Ground-state bootstrap of a loop of three Josephson junctions

Superconducting islands 1 and 2 and the ground, 0, are joined by the junctions 1–0, 1–2 (flux phase π) and 2–0. A junction of the default area, 1, has capacitance C and Josephson energy 2, in units of e²/2C. A further capacitance C joins 1–2. H = 4nᵀc⁻¹n + V, where c is the capacitance matrix in units of C, nⱼ = −i ∂/∂φⱼ counts Cooper pairs, with no cut-off, and
  V = −2 cos φ₁ − 2 cos φ₂ + 2 cos(φ₁ − φ₂).
Bound the ground energy E₀ on both sides.

Bounds, including derived ones, are rounded outwards (lower ones down, upper ones up). Gaps and growth factors come from the printed numbers.

Here c = [3, −2; −2, 3], so the charging energy is 2.4n₁² + 3.2n₁n₂ + 2.4n₂². The ground state is invariant under (φ₁, φ₂) → (−φ₁, −φ₂) and (φ₁, φ₂) → (φ₂, φ₁). For an angle θ, write i[H, θ] = 2κm with [θ, m] = i, and V′ = i[m, V]. The stationarity of m sin tθ is the recursion 2κt⟨m cos tθ m⟩ = ⟨V′ sin tθ⟩ − ½κt³⟨cos tθ⟩. For instance, at t = 1:
  θ = φ₁: κ = 2.4, m = (3n₁ + 2n₂)/3, V′ = (6 sin φ₁ + 4 sin φ₂ − 2 sin(φ₁ − φ₂))/3
    ⟨m cos θ m⟩ = (15 − 18⟨cos φ₁⟩ − 5⟨cos φ₂⟩ − 15⟨cos 2φ₁⟩ − 10⟨cos(φ₁ + φ₂)⟩ + 10⟨cos(φ₁ − φ₂)⟩ + 5⟨cos(2φ₁ − φ₂)⟩)/72
  θ = φ₁ − φ₂: κ = 1.6, m = 0.5n₁ − 0.5n₂, V′ = sin φ₁ − sin φ₂ − 2 sin(φ₁ − φ₂)
    ⟨m cos θ m⟩ = (−10 + 5⟨cos φ₁⟩ + 5⟨cos φ₂⟩ − 8⟨cos(φ₁ − φ₂)⟩ − 5⟨cos(2φ₁ − φ₂)⟩ − 5⟨cos(φ₁ − 2φ₂)⟩ + 10⟨cos(2φ₁ − 2φ₂)⟩)/32

For a real periodic F, H is the local energy ε = (H exp F)/exp F plus a positive form in the operators ∂ⱼ − ∂ⱼF. Take
  F = 0.46 cos φ₁ + 0.46 cos φ₂ − 0.54 cos(φ₁ − φ₂)
  ∂₁F = −0.46 sin φ₁ + 0.54 sin(φ₁ − φ₂)
  ∂₂F = −0.46 sin φ₂ − 0.54 sin(φ₁ − φ₂)
  ε = −0.74112 − 0.69728 cos φ₁ − 0.69728 cos φ₂ + 0.25392 cos 2φ₁ + 0.33856 cos(φ₁ + φ₂) + 0.79744 cos(φ₁ − φ₂) + 0.25392 cos 2φ₂ − 0.19872 cos(2φ₁ − φ₂) − 0.19872 cos(φ₁ − 2φ₂) + 0.23328 cos(2φ₁ − 2φ₂)
A sum of squares proves ε ≥ −1.51, so E₀ ≥ −1.51.

At level L, an operator O combines products of up to L of V's exponentials, and of up to L − 1 with one nⱼ. Every state has ⟨O†O⟩ ≥ 0, and the ground state is stationary and has ⟨O†[H, O]⟩ ≥ 0 too. The least and greatest ⟨H⟩ that they allow bound E₀, by exactly checked semidefinite duals. The gap is from the lower bound to the best trial energy, relative to the energy gained from V, −E₀ ≈ 1.27.

L | operators | lower, from ⟨O†O⟩ alone | lower | upper | gap | seconds
1 | 9 | −1.63 | −1.41 | none | 0.11 | 0.08
2 | 33 | −1.280 | −1.2671 | −0.44 | 9.8×10⁻⁴ | 0.2
3 | 75 | −1.26661 | −1.2658534 | −0.62 | 2.4×10⁻⁶ | 1

Trial states give E₀ ≤ −0.86 (a product state) and E₀ ≤ −1.2658504 (all |nⱼ| ≤ 15). The bootstrap's upper bound can't pass about −0.93, the ground energy with n shifted by (0, 0.5), whose commutators are the same. With constraints left out at level 2:

restriction | lower | distance from the best trial energy grows by
no exponential multiplies an nⱼ | −1.287 | ×17
only multiples of one term's angle | −1.2692 | ×2.7
no product of two exponentials | −1.289 | ×19
no new operator uses φ₁ or φ₂ | −1.323 | ×46
no new operator uses φ₁ − φ₂ | −1.294 | ×23

The constraints bound other means too. The last two columns are uncertified.

mean of | certified at level 2, with ⟨H⟩ ≤ the trial energy | an optimum of ⟨O†O⟩ ≥ 0 at level 1 | product state
cos φ₁ | [0.225, 0.244] | 0.31 | 0.41
cos(φ₁ − φ₂) | [−0.445, −0.406] | −0.44 | 0.17
n₁² | [0.198, 0.216] | 0.18 | 0.092
n₁n₂ | [−0.159, −0.136] | −0.11 | 0 within 10⁻⁴

O = −0.5 sin φ₁ + 0.5 sin φ₂ − sin(φ₁ − φ₂) has zero mean, ⟨O[H, O]⟩ ≤ 1.645 and ⟨O²⟩ ≥ 1.242, so E₁ − E₀ ≤ 1.325 (diagonalization gives 1.210). With a flux phase of 0 on junction 1–2 instead, level 2 and a trial state put E₀ in [−2.7562, −2.7484], lower by at least 1.48. With a flux phase of π/2 on junction 1–2 instead, level 2 and a trial state put E₀ in [−2.2225, −2.2175], lower by at least 0.951. The harmonic approximation min V + ½Σω, with min V ≈ −3 and ω ≈ 2.19, 2.83, gives −0.49, which is provably too high.